# Squares built from the electrons' equations of motion: one B–O π bond and one C–C σ bond of the molecule CCB=O

The molecule C₂H₅BO (SMILES CCB=O, with its heavy atoms numbered from the left). Bond lengths in Å: C1–C2 1.53; B–O 1.19. We keep 4 electrons in 4 atom-centred combinations of RHF/6-31G* orbitals, and freeze the other 26. They are 1 = sp(C1→C2), 2 = sp(C2→C1), 3 = p(B), 4 = p(O). Only the Coulomb integrals (pp|qq) are kept, and the mean field of the others is included in h.

H = Σ h_pq E_pq + ½ Σ (pq|rs) (E_pq E_rs − δ_qr E_ps), where E_pq = a†_p↑ a_q↑ + a†_p↓ a_q↓. It is defined by these rounded integrals, in units of 5 millihartree, with h_pq = h_qp and (pq|rs) = (qp|rs) = (rs|pq). Any others are zero.
h11 = −253, h22 = −274, h33 = −214, h44 = −295, h12 = −82, h14 = 1, h23 = 22, h24 = −6, h34 = −35
(11|11) = 158, (11|22) = 98, (11|33) = 44, (11|44) = 31, (22|22) = 160, (22|33) = 57, (22|44) = 37, (33|33) = 103, (33|44) = 73, (44|44) = 166

Proved bounds are rounded outwards, and the gaps between them come from the printed numbers. Means, estimates and other approximate numbers below are rounded one at a time, so a list of them can miss its exact total in the last digit, and one that shows as zero may just be small. The bounds and gains that are used to compare choices come from unrounded coefficients, so a proof with rounded ones can differ from them. Choices that are combined are tuned again together, so their gains do not simply add.

The aim is to bound the lowest energy E of 4 electrons from below, with one pair of squares for each spin orbital. Write a1 = a_1↑, s1↓ = 2 a†_1↓ a_1↓ − 1, z1 = E_11 − 1, T12 = E_12 + E_21 and |A|² = A†A. In these terms,
H = −696 − z1 − 2 z2 + 11.5 z3 − 71 z4 − 82 T12 + T14 + 22 T23 − 6 T24 − 35 T34 + 79 z1² + 80 z2² + 51.5 z3² + 83 z4² + 98 z1 z2 + 44 z1 z3 + 31 z1 z4 + 57 z2 z3 + 37 z2 z4 + 73 z3 z4

## A trial state

For an upper bound use a Gutzwiller state ψ. Start from the determinant with these molecular orbitals, given as unnormalized combinations of orbitals 1 to 4:
two electrons in each of (50, 46, −7, 1) and (2, 0, 17, 50)
Expand it in occupations of the original orbitals, and multiply each term by g_p for every doubly occupied p, with g = (0.75, 0.95, 0.95, 0.55).
Summing exactly over its determinants gives, after rounding,
⟨z⟩ ≈ (−0.03, 0.02, −0.51, 0.53), with the variances (0.42, 0.42, 0.30, 0.29)
⟨T12⟩ ≈ 1.95, ⟨T14⟩ ≈ 0.22, ⟨T23⟩ ≈ −0.30, ⟨T24⟩ ≈ 0.05, ⟨T34⟩ ≈ 1.63
and E ≤ −901.38.

## The squares

The commutator [a_p, H] is a sum of hops h_pq a_q, plus a_p times the potential of the other electrons. Take an operator of that form, with adjustable coefficients:
B_p = (φ_p + Δ_p s_p↓) a_p + Σ f_pq a_q, with φ_p = v_p + Σ Λ_pq z_q, and both sums over q ≠ p.
If B_p were exactly [a_p, H − μN], and removing an electron from p and adding one to it each cost a sharp energy w, measured from the chemical potential μ, then w a_p + B_p and w a_p† − B_p† would both annihilate the ground state. Scaling w and B_p together only changes the weight of their squares, so our w needn't be that energy. So let G_p be (|w a_p + B_p|² + |w a_p† − B_p†|²)/4w, plus the same with the spins exchanged. Its terms with six fermion operators cancel, and expanding gives
G_p = w/2 + ½ Σ f_pq (1 − Λ_pq/2w) T_pq + Δ_p (2 z_p² − 1) + (1 + Δ_p/w) φ_p z_p + (Σ f_pq² + Δ_p² + φ_p²)/2w ≥ 0.
We allow an f_pq only where h_pq isn't zero. Then f_pq + f_qp ≈ 2 h_pq would pay for a whole hop, though it is usually best to pay for only part. Each Δ_p takes 2 Δ_p z_p² out of the repulsion, and the constant is least when w² ≈ Σ f_pq² + Δ_p² + v_p². Whatever hopping is left over can still be bounded by filling levels, and whatever repulsion is left over can be dropped, so long as it stays positive.

## Using only each orbital's own repulsion

Begin with every Λ = 0. For charges that add up to zero, the repulsion is at least about 23.8 Σ z², so equal Δ could be at most about 11.9. Tuning all the coefficients numerically, and keeping the best of five attempts after rounding, gives
w1 = 48.5, B1 = (2.7 + 13.5 s1↓) a1 − 46.3 a2 − 4.5 a4
w2 = 91.6, B2 = (−1.8 + 15.3 s2↓) a2 − 87.5 a1 + 20.9 a3 − 7.8 a4
w3 = 2, B3 = (1.3 + 0.6 s3↓) a3 + 0.5 a2 − 1.6 a4
w4 = 74, B4 = (−53.1 + 28 s4↓) a4 − 6.8 a1 − 6.3 a2 − 57.7 a3

Expanded and rounded, without the terms that round to zero, these give
G1 ≈ 35 + 3.5 z1 − 23.2 T12 − 2.3 T14 + 27 z1²
G2 ≈ 76.3 − 2.1 z2 − 43.8 T12 + 10.5 T23 − 3.9 T24 + 30.6 z2²
G3 ≈ 1.6 + 1.7 z3 + 0.3 T23 − 0.8 T34 + 1.2 z3²
G4 ≈ 56.4 − 73.2 z4 − 3.4 T14 − 3.2 T24 − 28.9 T34 + 56 z4²

What the unrounded G leave is
H − Σ G ≈ −865.4 − 4.5 z1 + 0.1 z2 + 9.8 z3 + 2.2 z4 − 15.1 T12 + 6.7 T14 + 11.3 T23 + 1.1 T24 − 5.4 T34 + 52 z1² + 49.4 z2² + 50.3 z3² + 27 z4² + 98 z1 z2 + 44 z1 z3 + 31 z1 z4 + 57 z2 z3 + 37 z2 z4 + 73 z3 z4
Exact elimination shows that its quadratic part W(z), before rounding, is nonnegative for charges that add up to zero, so we can drop the square W(z − m), with the tuned centre m = (0.01, −0.03, −0.41, 0.43), which has the same sum as z. With the unrounded coefficients, that leaves a constant of at least −839.1 and a matrix of terms in the E_pq whose eigenvalues, rounded down, are −29.65, −5.26, −5.06 and 12.92. Filling the lowest gives E ≥ −839.1 − 2·29.65 − 2·5.26 = −908.92.

The lower bound is at most 7.54 below the upper bound. Evaluating each nonnegative part in ψ shows where that slack lies.

| part | slack |
| --- | --- |
| G1 | 0.56 |
| G2 | 0.53 |
| G3 | 0.05 |
| G4 | 1.86 |
| the dropped square W(z − m) | 3.70 |
| the one-electron part, above its minimum | 0.84 |

## Adding the other orbitals' charges

The Δ are limited by the patterns of charges on which W nearly vanishes, and it is smallest on about (−0.9, 1.0, −0.8, 0.7). These squares make each charge fluctuate, but say nothing about how different charges are correlated, so the bound acts as if they fluctuated together in the cheapest way. A term Λ_pq lets G_p limit the covariance of z_p and z_q, so it should help most where the covariance that the bound assumes is furthest from that in ψ. The table has every pair. The last column is the gain from allowing that pair's two Λ (computed, allowing several squares for each orbital, and not proved).

| pair | covariance that the bound assumes | in ψ | gain |
| --- | --- | --- | --- |
| 1–2 | −0.39 | −0.41 | 1.06 |
| 1–3 | 0.31 | −0.01 | 1.98 |
| 1–4 | −0.29 | 0.00 | 1.79 |
| 2–3 | −0.34 | −0.01 | 1.91 |
| 2–4 | 0.31 | 0.00 | 1.89 |
| 3–4 | −0.25 | −0.29 | 0.68 |

A pair can help with others though not alone, so we start from all those in the table, and leave out each in turn, smallest gain first, if 90% of their combined gain remains. With several squares still allowed, all the pairs in the table would together gain about 3.36, and 2–3 and 2–4 alone give 3.14 of that. With nothing rounded and no margin left for rounding, the whole table would raise the bound from about −908.71 to −905.36 (computed, not proved). Tuning again as before, with just one G for each orbital, gives
w1 = 2, B1 = (0.1 + 0.5 s1↓) a1 − 1.9 a2 − 0.2 a4
w2 = 150, B2 = (−2.6 + 29.7 s2↓ + 53.5 z3 + 49.9 z4) a2 − 142.5 a1 + 30 a3 − 9.8 a4
w3 = 14.6, B3 = (9.8 + 5.2 s3↓ + 0.3 z2) a3 + 3.5 a2 − 11.3 a4
w4 = 65.6, B4 = (−47.6 + 25.3 s4↓ − 1.8 z2) a4 − 6.8 a1 − 5.2 a2 − 50.9 a3

Expanded and rounded, without the terms that round to zero, these give
G1 ≈ 1.5 + 0.1 z1 − T12 − 0.1 T14 + z1²
G2 ≈ 119.3 − 3.1 z2 − 0.9 z3 − 0.9 z4 − 71.3 T12 + 12.3 T23 − 4.1 T24 + 59.4 z2² + 9.5 z3² + 8.3 z4² + 64.1 z2 z3 + 59.8 z2 z4 + 17.8 z3 z4
G3 ≈ 11.1 + 0.2 z2 + 13.3 z3 + 1.7 T23 − 5.7 T34 + 10.4 z3² + 0.4 z2 z3
G4 ≈ 50 + 1.3 z2 − 66 z4 − 3.4 T14 − 2.6 T24 − 25.5 T34 + 50.6 z4² − 2.5 z2 z4

What the unrounded G leave is
H − Σ G ≈ −877.8 − 1.1 z1 − 0.4 z2 − 0.9 z3 − 4.2 z4 − 9.8 T12 + 4.5 T14 + 7.9 T23 + 0.7 T24 − 3.9 T34 + 78 z1² + 20.6 z2² + 31.6 z3² + 24.1 z4² + 98 z1 z2 + 44 z1 z3 + 31 z1 z4 − 7.5 z2 z3 − 20.3 z2 z4 + 55.2 z3 z4
Exact elimination shows that its quadratic part W(z), before rounding, is nonnegative for charges that add up to zero, so we can drop the square W(z − m), with the tuned centre m = (−0.01, −0.02, −0.4, 0.43), which has the same sum as z. With the unrounded coefficients, that leaves a constant of at least −853.08 and a matrix of terms in the E_pq whose eigenvalues, rounded down, are −21.47, −5.39, −5.26 and 7.17. Filling the lowest gives E ≥ −853.08 − 2·21.47 − 2·5.39 = −906.8.

The lower bound is at most 5.42 below the upper bound. Evaluating each nonnegative part in ψ shows where that slack lies.

| part | slack |
| --- | --- |
| G1 | 0.02 |
| G2 | 0.81 |
| G3 | 0.46 |
| G4 | 1.70 |
| the dropped square W(z − m) | 1.80 |
| the one-electron part, above its minimum | 0.63 |

## Result

So −906.80 ≤ E ≤ −901.38 is proved for this Hamiltonian. The window is 5.42 wide (about 27 millihartree). Diagonalizing in floating point gives E ≈ −901.56, which isn't part of the proof.

# The same method for the out-of-plane π electrons of the molecule NC=C=C=[SiH2] with its C3–C4 bond stretched to 1.45 Å

The molecule C₃H₅NSi (SMILES NC=C=C=[SiH2], with its heavy atoms numbered from the left), with its C3–C4 bond stretched from 1.26 to 1.45 Å. Bond lengths in Å: C2–C3 1.32; C4–Si 1.74. We keep 4 electrons in 4 atom-centred combinations of RHF/6-31G orbitals, and freeze the other 40. They are 1 = p(C2), 2 = p(C3), 3 = p(C4), 4 = p(Si). Only the Coulomb integrals (pp|qq) are kept, and the mean field of the others is included in h.

H = Σ h_pq E_pq + ½ Σ (pq|rs) (E_pq E_rs − δ_qr E_ps), where E_pq = a†_p↑ a_q↑ + a†_p↓ a_q↓. It is defined by these rounded integrals, in units of 10 millihartree, with h_pq = h_qp and (pq|rs) = (qp|rs) = (rs|pq). Any others are zero.
h11 = −99, h22 = −119, h33 = −113, h44 = −79, h12 = −17, h13 = 3, h23 = −13, h24 = 2, h34 = −10
(11|11) = 62, (11|22) = 33, (11|33) = 18, (11|44) = 11, (22|22) = 62, (22|33) = 31, (22|44) = 16, (33|33) = 62, (33|44) = 25, (44|44) = 37

The aim is to bound the lowest energy E of 4 electrons from below, with one pair of squares for each spin orbital. Write a1 = a_1↑, s1↓ = 2 a†_1↓ a_1↓ − 1, z1 = E_11 − 1, T12 = E_12 + E_21 and |A|² = A†A. In these terms,
H = −276 − 6 z1 − 8 z2 − 8 z3 − 8.5 z4 − 17 T12 + 3 T13 − 13 T23 + 2 T24 − 10 T34 + 31 z1² + 31 z2² + 31 z3² + 18.5 z4² + 33 z1 z2 + 18 z1 z3 + 11 z1 z4 + 31 z2 z3 + 16 z2 z4 + 25 z3 z4

## A trial state

For an upper bound use a Gutzwiller state ψ. Start from the determinant with these molecular orbitals, given as unnormalized combinations of orbitals 1 to 4:
two electrons in each of (50, 39, 10, −5) and (−7, 7, 36, 50)
Expand it in occupations of the original orbitals, and multiply each term by g_p for every doubly occupied p, with g = (0.45, 0.95, 0.8, 0.4).
Summing exactly over its determinants gives, after rounding,
⟨z⟩ ≈ (−0.05, 0.06, 0.00, −0.01), with the variances (0.30, 0.34, 0.28, 0.25)
⟨T12⟩ ≈ 1.73, ⟨T13⟩ ≈ −0.04, ⟨T23⟩ ≈ 0.65, ⟨T24⟩ ≈ 0.00, ⟨T34⟩ ≈ 1.63
and E ≤ −313.76.

## Using only each orbital's own repulsion

Begin with every Λ = 0. For charges that add up to zero, the repulsion is at least about 11.0 Σ z², so equal Δ could be at most about 5.5. Tuning all the coefficients numerically, and keeping the best of five attempts after rounding, gives
w1 = 5.7, B1 = (0.4 + 3.4 s1↓) a1 − 4.6 a2 + 0.5 a3
w2 = 29.8, B2 = (−1.9 + 7.7 s2↓) a2 − 23.9 a1 − 15.9 a3 + 1.3 a4
w3 = 10.4, B3 = (−0.3 + 3.1 s3↓) a3 + a1 − 5.6 a2 − 8.2 a4
w4 = 12.6, B4 = (0.5 + 7.8 s4↓) a4 + 0.5 a2 − 9.9 a3

Expanded and rounded, without the terms that round to zero, these give
G1 ≈ 2.4 + 0.6 z1 − 2.3 T12 + 0.3 T13 + 6.8 z1²
G2 ≈ 22.1 − 2.4 z2 − 12 T12 − 8 T23 + 0.7 T24 + 15.4 z2²
G3 ≈ 7.4 − 0.4 z3 + 0.5 T13 − 2.8 T23 − 4.1 T34 + 6.2 z3²
G4 ≈ 4.8 + 0.8 z4 + 0.3 T24 − 5 T34 + 15.6 z4²

What the unrounded G leave is
H − Σ G ≈ −312.6 − 6.6 z1 − 5.6 z2 − 7.6 z3 − 9.3 z4 − 2.8 T12 + 2.3 T13 − 2.3 T23 + 1.1 T24 − T34 + 24.2 z1² + 15.6 z2² + 24.8 z3² + 2.9 z4² + 33 z1 z2 + 18 z1 z3 + 11 z1 z4 + 31 z2 z3 + 16 z2 z4 + 25 z3 z4
Exact elimination shows that its quadratic part W(z), before rounding, is nonnegative for charges that add up to zero, so we can drop the square W(z − m), with the tuned centre m = (−0.01, −0.03, 0.03, 0.01), which has the same sum as z. With the unrounded coefficients, that leaves a constant of at least −283.34 and a matrix of terms in the E_pq whose eigenvalues, rounded down, are −10.3, −8.71, −8.71 and −1.62. Filling the lowest gives E ≥ −283.34 − 2·10.3 − 2·8.71 = −321.36.

The lower bound is at most 7.60 below the upper bound.

| part | slack |
| --- | --- |
| G1 | 0.39 |
| G2 | 1.34 |
| G3 | 0.60 |
| G4 | 0.66 |
| the dropped square W(z − m) | 3.65 |
| the one-electron part, above its minimum | 0.95 |
| rounding of the total and of the rows above | 0.01 |

## Adding the other orbitals' charges

The Δ are limited by the patterns of charges on which W nearly vanishes, and it is smallest on about (−0.4, 0.3, −0.8, 1.0). The table has every pair. The last column is the gain from allowing that pair's two Λ (computed, allowing several squares for each orbital, and not proved).

| pair | covariance that the bound assumes | in ψ | gain |
| --- | --- | --- | --- |
| 1–2 | −0.27 | −0.27 | 1.03 |
| 1–3 | 0.27 | −0.01 | 2.08 |
| 1–4 | −0.20 | −0.02 | 1.48 |
| 2–3 | −0.36 | −0.05 | 1.92 |
| 2–4 | 0.26 | −0.01 | 1.92 |
| 3–4 | −0.26 | −0.22 | 0.78 |

A pair can help with others though not alone, so we start from all those in the table, and leave out each in turn, smallest gain first, if 90% of their combined gain remains. With several squares still allowed, all the pairs in the table would together gain about 2.90, and 1–3 and 2–3 alone give 2.67 of that. Tuning again as before, with just one G for each orbital, gives
w1 = 10.2, B1 = (0.8 + 6.2 s1↓ − 2.2 z3) a1 − 8 a2 + a3
w2 = 27.3, B2 = (−1.6 + 7.6 s2↓ + 1.7 z3) a2 − 21.4 a1 − 14.6 a3 + 2.1 a4
w3 = 24.4, B3 = (−0.7 + 11 s3↓ + 8.1 z1 + 10.9 z2) a3 + 1.8 a1 − 10.4 a2 − 18 a4
w4 = 1, B4 = (0.6 s4↓) a4 + 0.1 a2 − 0.7 a3

Expanded and rounded, without the terms that round to zero, these give
G1 ≈ 4 + 1.3 z1 − 0.2 z3 − 4 T12 + 0.6 T13 + 12.4 z1² + 0.2 z3² − 3.5 z1 z3
G2 ≈ 19.5 − 2 z2 − 0.1 z3 − 10.7 T12 − 7.1 T23 + 1.1 T24 + 15.2 z2² + 0.1 z3² + 2.2 z2 z3
G3 ≈ 12.6 − 0.2 z1 − 0.3 z2 − z3 + 0.8 T13 − 4 T23 − 9 T34 + 1.3 z1² + 2.4 z2² + 22 z3² + 3.6 z1 z2 + 11.8 z1 z3 + 15.8 z2 z3
G4 ≈ 0.3 + 0.1 T24 − 0.4 T34 + 1.2 z4²

What the unrounded G leave is
H − Σ G ≈ −312.5 − 7.1 z1 − 5.6 z2 − 6.7 z3 − 8.5 z4 − 2.3 T12 + 1.7 T13 − 1.9 T23 + 0.9 T24 − 0.7 T34 + 17.3 z1² + 13.4 z2² + 8.7 z3² + 17.3 z4² + 29.4 z1 z2 + 9.8 z1 z3 + 11 z1 z4 + 13 z2 z3 + 16 z2 z4 + 25 z3 z4
Exact elimination shows that its quadratic part W(z), before rounding, is nonnegative for charges that add up to zero, so we can drop the square W(z − m), with the tuned centre m = (−0.02, 0.03, −0.06, 0.05), which has the same sum as z. With the unrounded coefficients, that leaves a constant of at least −285.85 and a matrix of terms in the E_pq whose eigenvalues, rounded down, are −9.02, −7.81, −7.78 and −2.04. Filling the lowest gives E ≥ −285.85 − 2·9.02 − 2·7.81 = −319.51.

The lower bound is at most 5.75 below the upper bound.

| part | slack |
| --- | --- |
| G1 | 0.85 |
| G2 | 1.35 |
| G3 | 0.79 |
| G4 | 0.06 |
| the dropped square W(z − m) | 1.90 |
| the one-electron part, above its minimum | 0.80 |

## Result

So −319.51 ≤ E ≤ −313.76 is proved for this Hamiltonian. The window is 5.75 wide (about 58 millihartree). Diagonalizing in floating point gives E ≈ −314.01, which isn't part of the proof.

# The same method for the out-of-plane π electrons of propynal with its C1–C2 bond stretched to 1.40 Å

Propynal (C₃H₂O, SMILES C#CC=O, with its heavy atoms numbered from the left), with its C1–C2 bond stretched from 1.20 to 1.40 Å. Bond lengths in Å: C3–O 1.20. We keep 4 electrons in 4 atom-centred combinations of RHF/6-31G* orbitals, and freeze the other 24. They are 1 = p(C1), 2 = p(C2), 3 = p(C3), 4 = p(O). Only the Coulomb integrals (pp|qq) are kept, and the mean field of the others is included in h.

H = Σ h_pq E_pq + ½ Σ (pq|rs) (E_pq E_rs − δ_qr E_ps), where E_pq = a†_p↑ a_q↑ + a†_p↓ a_q↓. It is defined by these rounded integrals, in units of 5 millihartree, with h_pq = h_qp and (pq|rs) = (qp|rs) = (rs|pq). Any others are zero.
h11 = −198, h22 = −249, h33 = −262, h44 = −295, h12 = −27, h13 = 5, h23 = −27, h24 = 4, h34 = −35
(11|11) = 122, (11|22) = 65, (11|33) = 36, (11|44) = 28, (22|22) = 125, (22|33) = 64, (22|44) = 43, (33|33) = 130, (33|44) = 77, (44|44) = 164

The aim is to bound the lowest energy E of 4 electrons from below, with one pair of squares for each spin orbital. Write a1 = a_1↑, s1↓ = 2 a†_1↓ a_1↓ − 1, z1 = E_11 − 1, T12 = E_12 + E_21 and |A|² = A†A. In these terms,
H = −691 − 8 z1 − 14.5 z2 − 20 z3 − 65 z4 − 27 T12 + 5 T13 − 27 T23 + 4 T24 − 35 T34 + 61 z1² + 62.5 z2² + 65 z3² + 82 z4² + 65 z1 z2 + 36 z1 z3 + 28 z1 z4 + 64 z2 z3 + 43 z2 z4 + 77 z3 z4

## A trial state

For an upper bound use a Gutzwiller state ψ. Start from the determinant with these molecular orbitals, given as unnormalized combinations of orbitals 1 to 4:
two electrons in each of (−3, 0, 9, 20) and (4, 3, 1, 0)
Expand it in occupations of the original orbitals, and multiply each term by g_p for every doubly occupied p, with g = (0.35, 0.95, 0.9, 0.45).
Summing exactly over its determinants gives, after rounding,
⟨z⟩ ≈ (−0.10, 0.05, −0.20, 0.25), with the variances (0.26, 0.29, 0.33, 0.30)
⟨T12⟩ ≈ 1.66, ⟨T13⟩ ≈ 0.19, ⟨T23⟩ ≈ 0.59, ⟨T24⟩ ≈ −0.12, ⟨T34⟩ ≈ 1.71
and E ≤ −779.51.

## Using only each orbital's own repulsion

Begin with every Λ = 0. For charges that add up to zero, the repulsion is at least about 24.0 Σ z², so equal Δ could be at most about 12.0. Tuning all the coefficients numerically, and keeping the best of five attempts after rounding, gives
w1 = 38.7, B1 = (10.4 + 23.9 s1↓) a1 − 30 a2 − 1.9 a3
w2 = 11.2, B2 = (−0.3 + 3.5 s2↓) a2 − 8.6 a1 − 6.1 a3 + 0.7 a4
w3 = 57.3, B3 = (9.6 + 16.5 s3↓) a3 − 2.8 a1 − 31.3 a2 − 44.4 a4
w4 = 20.6, B4 = (−9 + 12.1 s4↓) a4 + 1.3 a2 − 16 a3

Expanded and rounded, without the terms that round to zero, these give
G1 ≈ 15.9 + 16.8 z1 − 15 T12 − T13 + 47.8 z1²
G2 ≈ 7.6 − 0.4 z2 − 4.3 T12 − 3.1 T23 + 0.4 T24 + 7 z2²
G3 ≈ 41.1 + 12.4 z3 − 1.4 T13 − 15.7 T23 − 22.2 T34 + 33 z3²
G4 ≈ 10 − 14.3 z4 + 0.7 T24 − 8 T34 + 24.2 z4²

What the unrounded G leave is
H − Σ G ≈ −765.7 − 24.8 z1 − 14.1 z2 − 32.4 z3 − 50.7 z4 − 7.7 T12 + 7.4 T13 − 8.3 T23 + 3 T24 − 4.8 T34 + 13.2 z1² + 55.5 z2² + 32 z3² + 57.8 z4² + 65 z1 z2 + 36 z1 z3 + 28 z1 z4 + 64 z2 z3 + 43 z2 z4 + 77 z3 z4
Exact elimination shows that its quadratic part W(z), before rounding, is nonnegative for charges that add up to zero, so we can drop the square W(z − m), with the tuned centre m = (−0.35, 0.11, 0.01, 0.23), which has the same sum as z. With the unrounded coefficients, that leaves a constant of at least −685.24 and a matrix of terms in the E_pq whose eigenvalues, rounded down, are −31.62, −24.81, −24.64 and −1.17. Filling the lowest gives E ≥ −685.24 − 2·31.62 − 2·24.81 = −798.1.

The lower bound is at most 18.59 below the upper bound.

| part | slack |
| --- | --- |
| G1 | 1.83 |
| G2 | 0.73 |
| G3 | 3.50 |
| G4 | 1.41 |
| the dropped square W(z − m) | 7.20 |
| the one-electron part, above its minimum | 3.91 |
| rounding of the total and of the rows above | 0.01 |

## Adding the other orbitals' charges

The Δ are limited by the patterns of charges on which W nearly vanishes, and it is smallest on about (−0.2, −0.3, 1.0, −0.5). The table has every pair. The last column is the gain from allowing that pair's two Λ (computed, allowing several squares for each orbital, and not proved).

| pair | covariance that the bound assumes | in ψ | gain |
| --- | --- | --- | --- |
| 1–2 | −0.25 | −0.23 | 2.38 |
| 1–3 | 0.25 | −0.01 | 3.41 |
| 1–4 | −0.19 | −0.01 | 2.63 |
| 2–3 | −0.35 | −0.05 | 3.22 |
| 2–4 | 0.26 | −0.01 | 3.53 |
| 3–4 | −0.26 | −0.27 | 2.55 |

A pair can help with others though not alone, so we start from all those in the table, and leave out each in turn, smallest gain first, if 90% of their combined gain remains. With several squares still allowed, all the pairs in the table would together gain about 5.75, and 2–3 and 2–4 alone give 5.35 of that. Tuning again as before, with just one G for each orbital, gives
w1 = 2, B1 = (0.6 + 1.3 s1↓) a1 − 1.5 a2 − 0.1 a3
w2 = 55.3, B2 = (−6.7 + 26.7 s2↓ + 40.8 z3 + 37.4 z4) a2 − 41.2 a1 − 19.4 a3 + 2.1 a4
w3 = 51.6, B3 = (8.8 + 16.1 s3↓ + 2.4 z2) a3 − 1.8 a1 − 28.1 a2 − 39.2 a4
w4 = 28.6, B4 = (−13.1 + 17.2 s4↓ − 5.8 z2) a4 + 1.8 a2 − 21.8 a3

Expanded and rounded, without the terms that round to zero, these give
G1 ≈ 0.8 + z1 − 0.8 T12 − 0.1 T13 + 2.6 z1²
G2 ≈ 26.6 − 9.9 z2 − 4.9 z3 − 4.5 z4 − 20.6 T12 − 6.1 T23 + 0.7 T24 + 53.4 z2² + 15.1 z3² + 12.6 z4² + 60.5 z2 z3 + 55.5 z2 z4 + 27.6 z3 z4
G3 ≈ 35.5 + 0.4 z2 + 11.5 z3 − 0.9 T13 − 13.7 T23 − 19.6 T34 + 0.1 z2² + 32.2 z3² + 3.1 z2 z3
G4 ≈ 13.6 + 2.7 z2 − 21 z4 + T24 − 10.9 T34 + 0.6 z2² + 34.4 z4² − 9.3 z2 z4

What the unrounded G leave is
H − Σ G ≈ −767.5 − 9 z1 − 7.6 z2 − 26.6 z3 − 39.5 z4 − 5.7 T12 + 6 T13 − 7.2 T23 + 2.3 T24 − 4.5 T34 + 58.4 z1² + 8.5 z2² + 17.7 z3² + 35 z4² + 65 z1 z2 + 36 z1 z3 + 28 z1 z4 + 0.4 z2 z3 − 3.2 z2 z4 + 49.4 z3 z4
Exact elimination shows that its quadratic part W(z), before rounding, is nonnegative for charges that add up to zero, so we can drop the square W(z − m), with the tuned centre m = (0, −0.18, −0.17, 0.35), which has the same sum as z. With the unrounded coefficients, that leaves a constant of at least −702.77 and a matrix of terms in the E_pq whose eigenvalues, rounded down, are −25.94, −20.15, −19.95 and −1.09. Filling the lowest gives E ≥ −702.77 − 2·25.94 − 2·20.15 = −794.95.

The lower bound is at most 15.44 below the upper bound.

| part | slack |
| --- | --- |
| G1 | 0.11 |
| G2 | 1.64 |
| G3 | 3.27 |
| G4 | 2.40 |
| the dropped square W(z − m) | 4.89 |
| the one-electron part, above its minimum | 3.12 |
| rounding of the total and of the rows above | 0.01 |

## Result

So −794.95 ≤ E ≤ −779.51 is proved for this Hamiltonian. The window is 15.44 wide (about 77 millihartree). Diagonalizing in floating point gives E ≈ −779.91, which isn't part of the proof.

# The same method for the out-of-plane π electrons of the cation [CH2+]C=C=O with its C3–O bond stretched to 1.30 Å

The cation C₃H₃O⁺ (SMILES [CH2+]C=C=O, with its heavy atoms numbered from the left), with its C3–O bond stretched from 1.12 to 1.30 Å. Bond lengths in Å: C1–C2 1.35; C2–C3 1.37. We keep 4 electrons in 4 atom-centred combinations of RHF/cc-pVDZ orbitals, and freeze the other 24. They are 1 = p(C1), 2 = p(C2), 3 = p(C3), 4 = p(O). Only the Coulomb integrals (pp|qq) are kept, and the mean field of the others is included in h.

H = Σ h_pq E_pq + ½ Σ (pq|rs) (E_pq E_rs − δ_qr E_ps), where E_pq = a†_p↑ a_q↑ + a†_p↓ a_q↓. It is defined by these rounded integrals, in units of 10 millihartree, with h_pq = h_qp and (pq|rs) = (qp|rs) = (rs|pq). Any others are zero.
h11 = −119, h22 = −148, h33 = −164, h44 = −188, h12 = −15, h13 = 1, h23 = −15, h24 = 3, h34 = −14
(11|11) = 62, (11|22) = 33, (11|33) = 21, (11|44) = 14, (22|22) = 63, (22|33) = 33, (22|44) = 19, (33|33) = 66, (33|44) = 36, (44|44) = 82

The aim is to bound the lowest energy E of 4 electrons from below, with one pair of squares for each spin orbital. Write a1 = a_1↑, s1↓ = 2 a†_1↓ a_1↓ − 1, z1 = E_11 − 1, T12 = E_12 + E_21 and |A|² = A†A. In these terms,
H = −463 − 20 z1 − 31.5 z2 − 41 z3 − 78 z4 − 15 T12 + T13 − 15 T23 + 3 T24 − 14 T34 + 31 z1² + 31.5 z2² + 33 z3² + 41 z4² + 33 z1 z2 + 21 z1 z3 + 14 z1 z4 + 33 z2 z3 + 19 z2 z4 + 36 z3 z4

## A trial state

For an upper bound use a Gutzwiller state ψ. Start from the determinant with these molecular orbitals, given as unnormalized combinations of orbitals 1 to 4:
two electrons in each of (−2, −1, 6, 20) and (16, 20, 11, −1)
Expand it in occupations of the original orbitals, and multiply each term by g_p for every doubly occupied p, with g = (0.5, 0.85, 0.8, 0.5).
Summing exactly over its determinants gives, after rounding,
⟨z⟩ ≈ (−0.36, 0.10, −0.29, 0.56), with the variances (0.31, 0.39, 0.37, 0.27)
⟨T12⟩ ≈ 1.56, ⟨T13⟩ ≈ 0.59, ⟨T23⟩ ≈ 1.01, ⟨T24⟩ ≈ −0.40, ⟨T34⟩ ≈ 1.42
and E ≤ −512.84.

## Using only each orbital's own repulsion

Begin with every Λ = 0. For charges that add up to zero, the repulsion is at least about 12.4 Σ z², so equal Δ could be at most about 6.2. Tuning all the coefficients numerically, and keeping the best of five attempts after rounding, gives
w1 = 15.3, B1 = (9.5 + 9.6 s1↓) a1 − 10.7 a2 − 2.6 a3
w2 = 12, B2 = (−0.5 + 3.7 s2↓) a2 − 8.4 a1 − 7.5 a3 + 1.8 a4
w3 = 21.8, B3 = (4.4 + 7.1 s3↓) a3 − 3.7 a1 − 13.7 a2 − 14.7 a4
w4 = 14, B4 = (−11.2 + 8.4 s4↓) a4 + 2.1 a2 − 9.4 a3

Expanded and rounded, without the terms that round to zero, these give
G1 ≈ 8 + 15.5 z1 − 5.4 T12 − 1.3 T13 + 19.2 z1²
G2 ≈ 8.3 − 0.7 z2 − 4.2 T12 − 3.8 T23 + 0.9 T24 + 7.4 z2²
G3 ≈ 15 + 5.8 z3 − 1.9 T13 − 6.9 T23 − 7.4 T34 + 14.2 z3²
G4 ≈ 8.9 − 17.9 z4 + 1.1 T24 − 4.7 T34 + 16.8 z4²

What the unrounded G leave is
H − Σ G ≈ −503.2 − 35.5 z1 − 30.8 z2 − 46.8 z3 − 60.1 z4 − 5.5 T12 + 4.2 T13 − 4.4 T23 + 1.1 T24 − 2 T34 + 11.8 z1² + 24.1 z2² + 18.8 z3² + 24.2 z4² + 33 z1 z2 + 21 z1 z3 + 14 z1 z4 + 33 z2 z3 + 19 z2 z4 + 36 z3 z4
Exact elimination shows that its quadratic part W(z), before rounding, is nonnegative for charges that add up to zero, so we can drop the square W(z − m), with the tuned centre m = (−0.36, 0, −0.12, 0.48), which has the same sum as z. With the unrounded coefficients, that leaves a constant of at least −341.8 and a matrix of terms in the E_pq whose eigenvalues, rounded down, are −47.33, −44.03, −43.99 and −29.82. Filling the lowest gives E ≥ −341.8 − 2·47.33 − 2·44.03 = −524.52.

The lower bound is at most 11.68 below the upper bound.

| part | slack |
| --- | --- |
| G1 | 1.74 |
| G2 | 0.48 |
| G3 | 1.32 |
| G4 | 1.63 |
| the dropped square W(z − m) | 5.44 |
| the one-electron part, above its minimum | 1.05 |
| rounding of the total and of the rows above | 0.02 |

## Adding the other orbitals' charges

The Δ are limited by the patterns of charges on which W nearly vanishes, and it is smallest on about (−0.7, 1.0, −1.0, 0.7). The table has every pair. The last column is the gain from allowing that pair's two Λ (computed, allowing several squares for each orbital, and not proved).

| pair | covariance that the bound assumes | in ψ | gain |
| --- | --- | --- | --- |
| 1–2 | −0.23 | −0.23 | 1.47 |
| 1–3 | 0.23 | −0.04 | 1.80 |
| 1–4 | −0.15 | −0.03 | 1.23 |
| 2–3 | −0.34 | −0.12 | 1.50 |
| 2–4 | 0.23 | −0.03 | 1.80 |
| 3–4 | −0.22 | −0.21 | 1.53 |

A pair can help with others though not alone, so we start from all those in the table, and leave out each in turn, smallest gain first, if 90% of their combined gain remains. With several squares still allowed, all the pairs in the table would together gain about 2.84, and 2–4 and 3–4 alone give 2.62 of that. Tuning again as before, with just one G for each orbital, gives
w1 = 15.8, B1 = (9.6 + 10.2 s1↓) a1 − 11 a2 − 2.2 a3
w2 = 12.1, B2 = (1.4 + 4.3 s2↓ − 3.7 z4) a2 − 8.4 a1 − 7.3 a3 + 1.6 a4
w3 = 24.4, B3 = (1.3 + 10.8 s3↓ + 8.9 z4) a3 − 3.3 a1 − 14.8 a2 − 13.3 a4
w4 = 26.8, B4 = (−21.6 + 17.5 s4↓ − 1.4 z2 + 5.3 z3) a4 + 3.2 a2 − 16 a3

Expanded and rounded, without the terms that round to zero, these give
G1 ≈ 7.9 + 15.8 z1 − 5.5 T12 − 1.1 T13 + 20.4 z1²
G2 ≈ 7.8 + 1.9 z2 − 0.4 z4 − 4.2 T12 − 3.7 T23 + 0.9 T24 + 8.6 z2² + 0.6 z4² − 5 z2 z4
G3 ≈ 12.2 + 1.9 z3 + 0.5 z4 − 1.7 T13 − 7.4 T23 − 5.4 T34 + 21.6 z3² + 1.6 z4² + 12.8 z3 z4
G4 ≈ 15.3 + 1.1 z2 − 4.3 z3 − 35.7 z4 + 1.6 T24 − 7.2 T34 + 0.5 z3² + 35 z4² − 0.3 z2 z3 − 2.3 z2 z4 + 8.8 z3 z4

What the unrounded G leave is
H − Σ G ≈ −506.2 − 35.8 z1 − 34.5 z2 − 38.6 z3 − 42.3 z4 − 5.3 T12 + 3.8 T13 − 4 T23 + 0.4 T24 − 1.4 T34 + 10.6 z1² + 22.9 z2² + 10.9 z3² + 3.8 z4² + 33 z1 z2 + 21 z1 z3 + 14 z1 z4 + 33.3 z2 z3 + 26.3 z2 z4 + 14.4 z3 z4
Exact elimination shows that its quadratic part W(z), before rounding, is nonnegative for charges that add up to zero, so we can drop the square W(z − m), with the tuned centre m = (−0.26, −0.14, −0.13, 0.53), which has the same sum as z. With the unrounded coefficients, that leaves a constant of at least −333.69 and a matrix of terms in the E_pq whose eigenvalues, rounded down, are −48.29, −45.86, −45.86 and −32.55. Filling the lowest gives E ≥ −333.69 − 2·48.29 − 2·45.86 = −521.99.

The lower bound is at most 9.15 below the upper bound.

| part | slack |
| --- | --- |
| G1 | 1.95 |
| G2 | 0.80 |
| G3 | 1.77 |
| G4 | 3.26 |
| the dropped square W(z − m) | 0.29 |
| the one-electron part, above its minimum | 1.07 |
| rounding of the total and of the rows above | 0.01 |

## Result

So −521.99 ≤ E ≤ −512.84 is proved for this Hamiltonian. The window is 9.15 wide (about 92 millihartree). Diagonalizing in floating point gives E ≈ −513.09, which isn't part of the proof.